Boundary terms in a cluster bound for the t–J model on a chain with triangles and four sites per cell at n = 1/4

Spin-½ electrons move on an infinite one-dimensional lattice with sites A, B, C and D in each cell, and the operators c are projected so that no site is doubly occupied. Each cell's bonds, with the far end's cell offset in brackets, are of four types:
  α: A–B
  β: B–C, B–D
  γ: C–D
  δ: C–D(1)
Coordination numbers are 1 for A, and 3 for B, C and D.

  H = Σ_bonds [−t T_ij + J(S_i·S_j − (1/4) n_i n_j)],

with T_ij = Σ_σ (c†_iσ c_jσ + h.c.), n_i = n_i↑ + n_i↓ and S_i the spin at i. Here t = −1 and J = 0.4. There are n = 1/4 electrons per site, or 1 per cell, and e is the ground-state energy per site.

Take the cluster A0 B0 C0 D0 B1 D1, with sites numbered 1 to 6 in that order. Sites are named by position, so B1 is site B of cell 1. Which equalities between the means of equivalent operators raise its lower bound on e most, starting from equal weights?

Bounds are rounded outwards (lower ones down, upper ones up). Gaps and percentages come from the printed numbers.

Averaging a ground state over the lattice's symmetries keeps its energy and gives equivalent terms equal means. The equivalent sites are C ~ D. So if a cluster operator h has the same total coefficient, for each type of term, as one cell of H − μ Σ n_i, then 4e − μ = ⟨h⟩, which is at least the lowest level λ of h over all sectors of particle number and Sᶻ. Each bound has its own best μ, and a cluster's means refer to a mixture of the lowest states of h with the right density. The cluster has the bonds α 12, β 23 24 56, γ 34, δ 36. Equal weights give
  h = (T_12 + T_34 + T_36) + (2/3)(T_23 + T_24 + T_56) + 0.4(S_1·S_2 + S_3·S_4 + S_3·S_6) − 0.1(n_1 n_2 + n_3 n_4 + n_3 n_6) + (4/15)(S_2·S_3 + S_2·S_4 + S_5·S_6) − (1/15)(n_2 n_3 + n_2 n_4 + n_5 n_6) − μ[n_1 + 0.5(n_2 + n_5) + (2/3)(n_3 + n_4 + n_6)],
and e ≥ −0.5435 at μ ≈ −1.81. The largest sector has 90 states. Some of the means that should agree are (uncertified)
  T_23 −0.327, T_24 −0.236, T_56 −0.318;
  S_2·S_3 0.038, S_2·S_4 0.019, S_5·S_6 0.00003;
  n_2 n_3 0.153, n_2 n_4 0.075, n_5 n_6 0.0001;
  n_2 0.411, n_5 0.085;
  n_3 0.437, n_4 0.217, n_6 0.299.

Upper bounds come from trial states. Uncorrelated sites, filled at random, have energy −1/128. A Fermi sea with one fixed spin direction on each site (a net spin of 0.12 per site) gives e ≤ −0.4600. A matrix-product state of bond dimension 16 gives e ≤ −0.4600, with Sᶻ = 1/2 per cell. A gap is the distance from a lower bound to −0.4600, relative to the energy −1/128 + 0.4600 ≈ 0.4522 gained over the uncorrelated sites.

If operators F and G are equivalent in the lattice, a multiple of F − G may be added to h, and the best one forces ⟨F⟩ = ⟨G⟩. We write S_ij = ½ c†_i σ c_j + h.c. (σ being the Pauli matrices). For the five types of operator whose means disagree most, among simple ones on up to three orbitals, imposing just the most violated relation gives
  n_2 − n_5, with mean 0.326: e ≥ −0.5166;
  n_5 T_36 − n_2 T_36, with mean 0.259: e ≥ −0.5120;
  n_3 − n_4, with mean 0.220: e ≥ −0.5316;
  T_35 − T_26, with mean 0.155: e ≥ −0.5415;
  n_2 n_3 − n_5 n_6, with mean 0.153: e ≥ −0.5112.
Each step below makes such trials and keeps the best, reoptimizing all coefficients. An arrow is a translation, and ~ another symmetry.
step | F | G | their sites | ⟨F⟩, ⟨G⟩ before | both after | lower bound | its rise as a share of the starting gap
1 | n_2 n_3 | n_5 n_6 | B0 C0 ~ B1 D1 | 0.153, 0.0001 | 0.061 | −0.5112 | 39%
2 | n_3 | n_4 | C0 ~ D0 | 0.381, 0.178 | 0.321 | −0.5039 | 8.7%
3 | n_5 T_23 | n_2 T_56 | B1 B0 C0 ~ B0 B1 D1 | 0.007, −0.111 | −0.033 | −0.4966 | 8.7%
4 | S_5·S_36 | S_2·S_36 | B1 C0 D1 ~ B0 C0 D1 | 0.041, −0.029 | −0.008 | −0.4932 | 4.1%
5 | n_3 T_26 | n_6 T_35 | C0 B0 D1 ~ D1 C0 B1 | 0.044, −0.021 | 0.012 | −0.4908 | 2.9%
6 | n_5 T_36 | n_2 T_36 | B1 C0 D1 ~ B0 C0 D1 | −0.046, −0.137 | −0.099 | −0.4881 | 3.2%
7 | T_24 | T_56 | B0 D0 → B1 D1 | −0.160, −0.330 | −0.238 | −0.4849 | 3.8%
8 | n_3 | n_6 | C0 ~ D1 | 0.396, 0.319 | 0.375 | −0.4833 | 1.9%
9 | T_23 | T_24 | B0 C0 ~ B0 D0 | −0.056, −0.268 | −0.226 | −0.4815 | 2.2%
10 | n_2 | n_5 | B0 → B1 | 0.238, 0.162 | 0.183 | −0.4756 | 7.1%
11 | T_14 | T_13 | A0 D0 ~ A0 C0 | 0.132, 0.111 | 0.122 | −0.4756 | 0%
12 | T_26 | T_35 | B0 D1 ~ C0 B1 | 0.209, 0.203 | 0.206 | −0.4756 | 0%

At step 3 the largest mismatch, 0.193 between T_23 and T_56, would have gained 0.0021, against 0.0073 for the one kept. Steps 3, 4, 5, 6, 11 and 12 bring in operators that h did not contain. Rounded to three decimals, which removes steps 1, 3 and 5, the final certificate, at μ = −1.661, adds to h
  0.291(n_3 − n_4) + 0.296(S_5·S_36 − S_2·S_36) − 0.073(n_5 T_36 − n_2 T_36) + 0.652(T_24 − T_56) + 0.354(n_3 − n_6) + 0.375(T_23 − T_24) + 0.824(n_2 − n_5) + 0.017(T_14 − T_13) + 0.041(T_26 − T_35).
With 0, 1, 2, … electrons the lowest levels are about 0.00, −0.241, −0.241, −0.226, 0.52, 2.28, 5.28. The proved minimum gives e ≥ [−0.2412 − 1.661]/4 ≥ −0.4756.

Optimizing the weights of H's terms imposes 9 relations and gives −0.4759. Whole families add to that:
family | more relations | lower bound | share of that gap closed
+ T_ij | 2 | −0.4756 | 1.9%
+ n_k T_ij | 11 | −0.4756 | 1.9%
+ S_k·S_ij | 11 | −0.4756 | 1.9%
+ n_i n_j | 2 | −0.4758 | 0.6%
+ S_i·S_j | 2 | −0.4758 | 0.6%
+ the families on up to two orbitals together | 6 | −0.4756 | 1.9%
+ the families on up to three orbitals together | 42 | −0.4756 | 1.9%
The single families' largest mismatches at the optimized weights are T_26 0.228 against T_35 0.174; n_3 T_26 0.010 against n_6 T_35 −0.010; S_3·S_26 0.003 against S_6·S_35 −0.003; n_3 n_5 0.060 against n_2 n_6 0.055; S_3·S_5 0.015 against S_2·S_6 0.014.
The families n_k n_i n_j and n_k S_i·S_j, with 14 relations in all, gain next to nothing alone and have no row. The last row took <0.1 s from a warm start, and the twelve chosen relations reach 100% of its gain over their starting point.

The gap 0.0156 of the best bound splits among the terms of H by the difference of their uncertified means:
term | coefficient per site | mean in the bound | in the best trial state | part of the gap
T_ij on α bonds | 0.25 | −0.2184 | −0.3078 | −0.0224
T_ij on β bonds | 0.5 | −0.2063 | −0.3315 | −0.0626
T_ij on γ bonds | 0.25 | −0.5202 | −0.2363 | 0.0710
S_i·S_j on γ bonds | 0.1 | 0.0183 | 0.0221 | 0.0004
n_i n_j on γ bonds | −0.025 | 0.0734 | 0.0885 | −0.0004
T_ij on δ bonds | 0.25 | −0.7510 | −0.6330 | 0.0295
Six smaller terms, not listed, make up 0.0000008. These approximate parts add up to 0.0155.

Result: −0.4756 ≤ e ≤ −0.4600, a gap of 3.4%. The lower bound comes from step 12, as worked above.